Sharing out the kinetic energy in He₂H₂⁵⁺ as an evenly spaced chain

Nuclei 1–4, of charges 2, 1, 1, 2, are fixed on the z axis at 0, 0.6, 1.2 and 1.8. An electron in ℝ³, at distances r₁, …, r₄ from them, has H = −½Δ − 2/r₁ − 1/r₂ − 1/r₃ − 2/r₄ in atomic units. How well do fragments of fewer than 4 nuclei bound its ground energy E from below?

Bounds are rounded outwards (lower ones down, upper ones up). Gaps, and the percentages of them closed, come from the printed bounds.

The point group D∞h makes the sites within {1,4} and {2,3} equivalent. The distances are
site | to 1 | to 2 | to 3 | to 4
1 | 0 | 0.6 | 1.2 | 1.8
2 | 0.6 | 0 | 0.6 | 1.2

If H is an average of Hamiltonians with charges on fewer sites, E is at least the average of their ground energies, since H's ground state is a trial state for each of these fragments. If each fragment's weight is shared among its images under D∞h, it's enough to match the total charges 4 on {1,4} and 2 on {2,3}. Single atoms do best with charge 6 each and the weights 2/3 and 1/3, which gives E ≥ −18. For more sites, a search with linear programs picks weights, and charges in steps of 0.5. Pairs are certified in spheroidal coordinates, larger fragments by Birman–Schwinger.

With nearest-neighbour pairs:
−½Δ − 4/r₁ − 2/r₂ (sites 0.6 apart) ≥ −11.490, weight 1
Its images average to H, so E ≥ −11.490.

With all pairs:
−½Δ − 3/r₁ − 3/r₃ (sites 1.2 apart) ≥ −7.520, weight 2/3
−½Δ − 3/r₁ − 3/r₄ (sites 1.8 apart) ≥ −6.334, weight 1/3
The charges add up: (2/3)(3) + (1/3)(6) = 4 on {1,4}; (2/3)(3) = 2 on {2,3}. So E ≥ −(2/3)(7.520) − (1/3)(6.334) ≥ −7.125.

With triples:
−½Δ − 1.5/r₁ − 2/r₂ − 2.5/r₄ (sites 0.6, 1.8, 1.2 apart) ≥ −6.447, weight 1
Its images average to H, so E ≥ −6.447.

All 4 nuclei together, with 20 Sturmian shells each, give −6.2539 ≤ E ≤ −6.2508 in 0.5 s. Gaps are measured from −6.2508.
fragments | site sets tried | lower | gap/(−E) | previous gap closed | added time
atoms | 2 | −18 | 188% | – | –
nearest-neighbour pairs | 2 | −11.490 | 84% | 55% | 0.3 s
all pairs | 4 | −7.125 | 14% | 83% | 0.2 s
triples | 2 | −6.447 | 3.1% | 78% | 1.9 s

By weight, the chosen pairs are 1.40 apart, against 1.00 over all 6 pairs. Searching again without one pair and its equivalents takes −7.125 to −9.691 for {1,4} and −7.665 for {1,3}. The pair bound lets each fragment choose its own state, with these uncertified moments:
state | ⟨−½Δ⟩ | ⟨1/r⟩ at 1,4 | ⟨1/r⟩ at 2,3
{1,3}, charges 3, 3 | 4.01 | 1.92 | 1.92
{1,4}, charges 3, 3 | 4.03 | 1.73 | –
all 4 | 2.4 | 1.32 | 1.70
On average they pay 4.02 of kinetic energy for 11.1 of attraction, where the real state pays 2.4 for 8.7.

The nuclei repel by at least 13.88, so the −11.490 from nearest-neighbour pairs, unlike the atoms' bound, puts this geometry above −2, the energy of He⁺ and 3 distant bare nuclei.